Vibrational levels v = 0 to 6 of ⁸⁵Rb³⁴S

The ²Π state of ⁸⁵Rb³⁴S, not rotating and with electron spin ignored, is modelled in cm⁻¹ on the whole line by

H = −0.8407 d²/dx² + V, V = 12750y² + 1000y⁴ + 1200y⁵ + 800y⁶, y = 1 − e⁻ˣ < 1.

Here x = 1.1(r − 3.002) for a bond length r in Å, and the reduced mass 24.262 u gives the kinetic coefficient K = 0.8407. V was fitted to CCSD(T)/def2-TZVPP energies from 2.72 to 3.48 Å (rms error 0.3 cm⁻¹ about its unrounded minimum) and made to keep a single well outside that range; the rounded numbers define H.

Enclose the eigenvalues E₀ < … < E₆. Could a single Morse curve have these 7 levels? All claims are about this model, not about experiment.

Bounds, including derived ones and any figure marked "at least", are rounded outwards (lower ones down, upper ones up). Unless stated otherwise, widths and differences come from the printed numbers.

A lower bound on E₆ from a trial function needs one on E₇ first. The Morse curve M = 12870(y + 0.0002)² − 4 lies under V, since V − M ≈ 3.999 − 5.148y − 120y² + 1000y⁴ + 1200y⁵ + 800y⁶ is never negative for y ≤ 1 (Sturm's theorem). Its levels, 208.0782(v + ½) − 0.8407(v + ½)² − 4, are lower bounds by the min–max principle: E₀ ≥ 99.8, E₁ ≥ 306.2, E₂ ≥ 510.9, E₃ ≥ 713.9, E₄ ≥ 915.3, E₅ ≥ 1114.9, E₆ ≥ 1312.9 and E₇ ≥ 1509.2.

As trial functions take φ_v = exp(−(123.23 − v)x − 123.7e⁻ˣ) L_v^(246.46 − 2v)(247.4e⁻ˣ), with L a Laguerre polynomial. They are the eigenfunctions of a Morse curve close to 12864(y + 0.000243)², and their mean energies ε and variances σ² are rational. Kato's inequalities, ε − σ²/(β − ε) ≤ E_v ≤ ε + σ²/(ε − α) for E_(v−1) ≤ α < ε < β ≤ E_(v+1), pass each level's best bound so far to its neighbour. Going down, the first step is 1315.19759 − 3.4229/(1509.2 − 1315.19759) for E₆. Going up from E₀ ≤ 103.3732, the first step is 308.96180 + 1.012/205.5886 for E₁.

v | ε | σ² | lower | upper
0 | 103.37318 | 0.4173 | 103.3711 | 103.3732
1 | 308.96180 | 1.012 | 308.9568 | 308.9668
2 | 513.08563 | 1.607 | 513.0777 | 513.0936
3 | 715.75819 | 1.849 | 715.7489 | 715.7674
4 | 916.99259 | 1.787 | 916.9836 | 917.0015
5 | 1116.80160 | 1.949 | 1116.7917 | 1116.8114
6 | 1315.19759 | 3.4229 | 1315.1799 | 1315.2149

Lehmann's method uses all functions at once: if (H − λ)(H − 1509.2) is negative on a j-dimensional space, at least j levels lie between λ and 1509.2, and as at most 7 lie below that, E_(7−j) > λ. Take exp(−(117.23 + k)x − 123.7e⁻ˣ) for k = 0, …, N − 1, which span φ₀ to φ₆ at N = 7. With Ritz values from above, the widths for some of the levels, in parts per million of the fundamental (205.6 cm⁻¹), are as follows. The first row is the table above, and the others are taken before rounding. Only the first row's time includes optimizing the exponents.

functions | E₀ | E₁ | E₃ | E₄ | E₅ | E₆ | time
one each | 10 | 49 | 90 | 87 | 96 | 170 | 700 ms
N = 7 | <0.001 | 0.0015 | 0.43 | 6.9 | 17 | 74 | 7 ms
N = 11 | <0.001 | <0.001 | <0.001 | <0.001 | 0.0019 | 7.2 | 10 ms
N = 15 | <0.001 | <0.001 | <0.001 | <0.001 | <0.001 | <0.001 | 20 ms

For v = 3 and 4, ε is provably below E_v (by up to 0.00066), so the mean alone would have been a false upper bound. The best of these enclosures for ⁸⁵Rb³⁴S, rounded outwards, are:

v | E_v | E_v − 2E_(v−1) + E_(v−2)
0 | [103.37173, 103.37174] | –
1 | [308.95986, 308.95987] | –
2 | [513.08450, 513.08451] | [−1.46351, −1.46347]
3 | [715.75828, 715.75829] | [−1.45088, −1.45084]
4 | [916.99325, 916.99326] | [−1.43883, −1.43879]
5 | [1116.80084, 1116.80085] | [−1.42740, −1.42736]
6 | [1315.19191, 1315.19192] | [−1.41654, −1.41650]

A Morse spectrum has equal second differences, so these levels are not one. Extrapolating it from the lowest three gives 15E₂ − 24E₁ + 10E₀ for v = 6. That lies in [1314.94792, 1314.94841], and is too low by at least 0.24 cm⁻¹.

Gaps and ratios use the printed bounds unless stated. Intermediate decimals and uncertified values are each rounded from full precision.